The occupation of 4a″ in trans-HNSO from density matrices under an energy cap

HNSO is a chain H–N–S–O with dihedral angle τ (0° is cis), with z pointing from N to S and H in the yz plane on the +y side. It has N–H = 1.03 Å, N–S = 1.54 Å, O–S = 1.47 Å, ∠HNS = 107°, ∠OSN = 114° and τ = 180°. Ĥ is the Coulomb Hamiltonian of 8 electrons (24 more are frozen) in 8 orbitals: 2a″² 12a′² 13a′² 3a″² of Hartree–Fock (RHF) in cc-pVDZ, and the 4 virtual combinations closest to the STO-3G space. Its rounded integrals define a finite-basis problem, not the continuum one. Energies are in mEh, with totals counted from E(RHF) = −527.329 Eh. The Fock levels are 2a″ −602 (48% on S), 12a′ −517 (54% on O), 13a′ −439 (38% on N), 3a″ −426 (51% on N), 4a″ 101 (48% on S), 14a′ 441 (40% on S), 15a′ 499 (59% on S) and 16a′ 579 (41% on H). Percentages are uncertified weights of orbitals on atoms and, below, of vectors in excitations i → a of the RHF determinant (only the largest are listed).

ψ is the lowest of 900 ¹A′ states (in Cs), and A is the occupation of 4a″, the number of electrons in that orbital. Operators are projected on these states. Enclose ⟨A⟩ in ψ by semidefinite programs over the 583 elements of the one- and two-electron density matrices, given the electron number N, the spin S and an upper bound U on the energy. Bounds are rounded outwards. Widths are taken from the printed bounds; other table entries, intermediate steps and diagnostics use unrounded values.

The one-electron matrix of A has the rounded eigenvalues 0 (×7), 1. Filling the unrounded ones from either end with 4 pairs gives A₋ = 0 ≤ A ≤ A₊ = 2. Every state has ⟨O†O⟩ ≥ 0 for O ~ aa (D), a†a† (Q) and a†a (G), and ⟨O†O + OO†⟩ ≥ 0 for aaa (T1) and a†aa (T2). For O ~ a†a that keep its spin and spatial symmetry, the eigenstate ψ also obeys 13 Brillouin equations ⟨[Ĥ, O]⟩ = 0 (B) and, being the lowest, stability, ⟨[O†, [Ĥ, O]]⟩ ≥ 0 (St). So ⟨A⟩ lies between the extremes of A over all density matrices that pass these tests and have ⟨Ĥ⟩ ≤ U; no gap is needed. With U = −63.92, from full CI, verified dual solutions give these intervals, whose widths are in units of 0.104, the distance from RHF's 0 to the uncertified true 0.104:
conditions | largest block | seconds | energy ≥ | ⟨A⟩ | width
D and occupations ≤ 2 | 21 | 0.66 | −3562 | [A₋, A₊] | 19
DQ | 21 | 1.4 | −720 | [A₋, 1.98] | 19
DQG | 34 | 3.1 | −73.0 | [0.03, 0.25] | 2.1
DQG + B | 34 | 3.0 | −73.0 | [0.03, 0.25] | 2.1
DQG + T1 + T2 | 260 | 110 | −64.33 | [0.085, 0.128] | 0.41
DQG + T1 + T2 + B | 260 | 110 | −64.33 | [0.086, 0.128] | 0.40

B removes under 3% of the DQG width. It cannot raise the energy bound, since the relaxed set is closed under orbital rotations. T1 and T2 take the distance from that bound to U from 9.08 to 0.41, for which a square-root law predicts a width of 0.22×√(0.41/9.08) ≈ 0.047; it is 0.043. Keeping occupations between 0 and 2, DQG + B gives [0.02, 0.29] without D, [0.02, 0.44] without Q and [0.00, 1.96] without G.

On states of this N and S, with the squares O†O sorted by O's spin, the DQG certificates read, with rounded multipliers, A − 0.03 ⪰ 0.00313(U − Ĥ) + squares, whose mean in ψ includes 53% from singlet G, 14% from singlet Q and 14% from triplet G; and 0.25 − A ⪰ 0.00861(U − Ĥ) + squares, whose mean in ψ includes 48% from singlet G, 28% from singlet Q and 11% from triplet G. DQG's extreme one-electron density matrices (uncertified) differ most in:
element | of A | at the minimum | in ψ | at the maximum
4a″ | 1 | 0.038 | 0.104 | 0.245
3a″ | 0 | 1.969 | 1.919 | 1.804
2a″–4a″ | 0 | 0.033 | 0.079 | 0.135
2a″ | 0 | 1.985 | 1.977 | 1.954
The minimum has |⟨[Ĥ, O]⟩| = 21 for the rotation of 2a″ into 4a″, and a violated doublet T2 condition, led by a†(3a″) a(2a″) a(4a″). The maximum has |⟨[Ĥ, O]⟩| = 31 for the rotation of 2a″ into 4a″, and a violated doublet T2 condition, led by a†(2a″) a(3a″) a(4a″).

Looser caps give these intervals, beside the extremes over genuine states under the same cap:
cap U | all ¹A′ states (uncertified) | DQG | DQG + B | DQG + B + St
none | – | [A₋, A₊] | [A₋, A₊] | [A₋, A₊]
0 (RHF) | [0.00, 0.56] | [A₋, 0.63] | [A₋, 0.62] | [A₋, 0.62]
−60.2 (CISD) | [0.05, 0.18] | [0.02, 0.28] | [0.02, 0.28] | [0.02, 0.28]
−63.92 (full CI) | [0.1015, 0.1074] | [0.03, 0.25] | [0.03, 0.25] | [0.03, 0.25]